Extinction rate of an epidemic with temporary immunity

Each site of an infinite chain is empty (0) or holds a particle (infected, I, or recovered and immune, R). Strings of adjacent sites change as follows:
I → R at rate 1
R → 0 at rate 1
I0 → II and 0I → II at rate 1 each
IR → II and RI → II at rate 0.75 each
I0 → 0I and 0I → I0 at rate 0.5 each
Bound the gap α above the empty state: the supremum of the rates at which the mean particle number decays exponentially from every finite start.

Bounds are rounded outwards (lower ones down, upper ones up). The percentage width comes from the printed bounds.

Let [w] count the occurrences of a pattern w, with * for any site, and let a prime denote the expected rate of change. Empty sites can be eliminated, as in [I0] = [I] − [II] − [IR]. Then
[I]′ = [I] − 2[II] − 0.25[IR] − 0.25[RI]
[R]′ = [I] − [R] − 0.75[IR] − 0.75[RI]
[II]′ = 2[I] − 5[II] − 0.25[IR] − 0.25[RI] + 3[I*I] − 2[III] + 0.5[IIR] − 1.5[IRI] + 0.5[RII]
[IR]′ = [II] − 3.25[IR] + 1.5[I*R] − [IIR] − 0.75[IRI] − 0.75[IRR] + 0.5[RIR]
[RI]′ = [II] − 3.25[RI] − 0.75[IRI] + 1.5[R*I] − [RII] + 0.5[RIR] − 0.75[RRI]

Lower bounds. These equations need not close. It is enough to find a combination F, at least a multiple of the particle number, with F′ ≤ −γF in every finite configuration; then α ≥ γ.
- F = 50[I] + [R] has F′ = 51[I] − [R] − 100[II] − 13.25[IR] − 13.25[RI]. On the configurations I, R, II, IR, RI, RR, −F′/F is −1.02, 1.00, −0.02, −0.72, −0.72, 1.00. In general −F′ + 1.02F = 2.02[R] + 100[II] + 13.25[IR] + 13.25[RI] ≥ 0, which does not show decay.
- F = 50[I] + [R] − 20[II] − 3[IR] − 3[RI] = 30[I] + [R] + 3[0I] + 17[I0] + 14[IR] has F′ = 11[I] − [R] − 6[II] + 1.5[IR] + 1.5[RI] − 60[I*I] − 4.5[I*R] + 40[III] − 7[IIR] + 34.5[IRI] + 2.25[IRR] − 4.5[R*I] − 7[RII] − 3[RIR] + 2.25[RRI]. On the configurations I, R, II, IR, RI, RR, −F′/F is −0.22, 1.00, −0.20, −0.24, −0.24, 1.00. In general −F′ + 0.24F = 0.02[R] + 3.2[II] + 1.22[RR] + [0I0] + 1.22[0R0] + 1.22[0RR] + 60[I0I] + 4.5[I0R] + 19[III] + 10.5[IIR] + 24.28[IRI] + 2.25[IRR] + 4.5[R0I] + 10.5[RII] + 2[RIR] + 1.03[RRI] ≥ 0, which does not show decay.

Upper bounds. Ending the process once its particles span more than 2 sites only speeds the decay. The shapes I, R, II, IR, RI, RR then have the generator G = [[−3,1,2,0,0,0], [0,−1,0,0,0,0], [0,0,−5,1,1,0], [1,0,0.75,−4.25,0,1], [1,0,0.75,0,−4.25,1], [0,2,0,0,0,−2]]. The vector f = (2, 2, 1, 2, 2, 4) has −Gf = (2, 2, 1, 1.75, 1.75, 4) ≤ 1.00f, so α ≤ 1.00. Widths 1, 2, 3, 5, 7 with f optimized give 1.00, 1.00, 1.00, 0.725, 0.452 (the last in 2 s).

An F with F′ ≥ −γF likewise gives α ≤ γ. Linear programs over the patterns up to each length, verified in integers, give:
length | α ≥ | α ≤ | seconds
1 | fails (≈ −1.0) | 1.00 | 0.2
2 | fails (≈ −0.20) | 0.517 | 0.2
3 | 0.0255 | 0.365 | 0.2
4 | 0.0907 | 0.289 | 0.7
5 | 0.114 | 0.245 | 7

So 0.114 ≤ α ≤ 0.245, a width of 53% of the upper bound. Of the lengths tried, 3 is the first to prove exponential extinction.